Hydrogen in a hard sphere with a cubic field and a magnetic field

In atomic units and without spin, H = ½(p + A)² − 1/r + 10(x⁴ + y⁴ + z⁴ − 3x²y² − 3y²z² − 3z²x²), with A = 4(−y, x, 0), in the continuum ball r < 1, with ψ = 0 at its wall. Enclose E, the lowest level with L_z ≡ 2 mod 4 and odd parity in z. Levels are counted within that sector.

Bounds are rounded outwards (lower ones and floors down, upper ones up). Gaps come from the printed numbers.

Split off U = 10(x⁴ + y⁴ + z⁴ − 3x²y² − 3y²z² − 3z²x²) + 8(x² + y²), which is at least −20/3 in the ball. The rest, including 4L_z, separates, and local energies bound its first levels:
level | orbital (m) | at least | with U = −20/3
1 | 4f (−2) | 14.89 | 8.22
2 | 4f (2) | 30.89 | 24.22
3 | 6h (−2) | 34.37 | 27.70
4 | 8k (−6) | 42.62 | 35.95

Try f = r³(1 − r)Y(3, −2), where Y(ℓ, m) are normalized spherical harmonics with Condon–Shortley signs.
  (x⁴ + y⁴ + z⁴ − 3x²y² − 3y²z² − 3z²x²)Y(3, −2) = r⁴[(5/33)Y(3, 2) − (7/33)Y(3, −2) − (10√11/429)Y(5, 2) − (10√11/429)Y(5, −2) + (0.014274)Y(7, 2) + (0.19984)Y(7, −2) + (5√858/858)Y(7, −6)], and ⟨r⁴⟩ = 33/91.
  (x² + y²)Y(3, −2) = r²[(2/3)Y(3, −2) − (2√11/33)Y(5, −2)], and ⟨r²⟩ = 15/26.
With ⟨½p²⟩ = 55/2 and ⟨1/r⟩ = 11/8, E ≤ 27.5 − 1.375 − 8 − 10/13 + 40/13 ≤ 20.44, and the variance is 395.2. Temple's bound E ≥ ⟨H⟩ − variance/(ρ − ⟨H⟩) needs a floor ρ under level 2 but above ⟨H⟩, and 24.22 is one.

To raise it, replace U by sU − (20/3)(1 − s), so that every level rises with s. A floor ρ for one level then stays valid at larger s. There, each negative root of (H − ρ)v = μ(H − ρ)²v in a basis gives a floor ρ + 1/μ for one of the levels below (Lehmann). With 200 polynomials, and each s chosen beforehand from their Ritz values:
s | floor used | new floors, from level 1 | seconds, given the matrices
0.85 | 35.95 for level 4 | 15.54, 31.55, 35.38 | 0.01
1 | 35.38 for level 3 | 16.82, 32.83 | 0.01
With ρ = 32.83 as the floor for level 2, the single function f gives about 20.433 − 395.2/12.40, so E ≥ −12. Two orthogonal functions, each normalized, do better:
function | row of H | row of H² | coefficient
r³(1 − r)Y(3, −2) | 20.4327, 12.2241 | 812.7386, 1962.8505 | 20
r³(1 − r)(r − 3/4)Y(3, −2) | 12.2241, 59.5221 | 1962.8505, 7697.0562 | −5
That mixture has ⟨H⟩ ≈ 7216.3125/425 ≈ 16.97956, ⟨H²⟩ ≈ 124951.745/425 ≈ 294.00411 and variance 5.6987, so 16.62 ≤ E ≤ 16.98.

Lehmann's lower bound is Temple's for the best mixture. Here it and Ritz's upper bound use polynomials in r, x, y and z that vanish at the wall, and Δ ≈ 16.0 is the distance to level 2.
degree | functions | Lehmann from 24.22 | Lehmann from 32.83 | Ritz | gap/Δ | seconds, given the matrices
4 | 2 | −84 | −12 | 21 | 2.1 | 0.003
5 | 4 | 16.27 | 16.65 | 16.92 | 0.017 | 0.003
6 | 8 | 16.47 | 16.71 | 16.88 | 0.011 | 0.003
7 | 12 | 16.750 | 16.800 | 16.843 | 0.0027 | 0.004
8 | 20 | 16.776 | 16.809 | 16.833 | 0.0015 | 0.004
10 | 40 | 16.82574 | 16.82617 | 16.82650 | 2.1e-5 | 0.004
12 | 70 | 16.826401 | 16.826430 | 16.826455 | 1.6e-6 | 0.006
14 | 112 | 16.82645137 | 16.82645159 | 16.82645178 | 1.2e-8 | 0.01

The best function has ⟨x⁴ + y⁴ + z⁴ − 3x²y² − 3y²z² − 3z²x²⟩ ≈ −0.0621 (f has −0.0769) and ⟨x² + y²⟩ ≈ 0.309 (f has 0.385), and its largest weights are 0.9965 on Y(3, −2), 0.0025 on Y(5, −2), 5.6e-4 on Y(3, 2), 2.8e-4 on Y(7, −6) and 1.5e-4 on Y(7, −2) (uncertified).

Scaling the applied fields:
factor | steps in s | level 2's floor before | after | lower | upper
0.1 | 1 | 23.02 | 23.66 | 22.0646 | 22.0647
0.3 | 1 | 23.29 | 25.36 | 20.5550 | 20.5551
0.7 | 1 | 23.82 | 29.34 | 18.1363 | 18.1365
1 | 2 | 24.22 | 32.83 | 16.8264 | 16.8265
1.3 | 2 | 23.30 | 35.84 | 15.9180 | 15.9181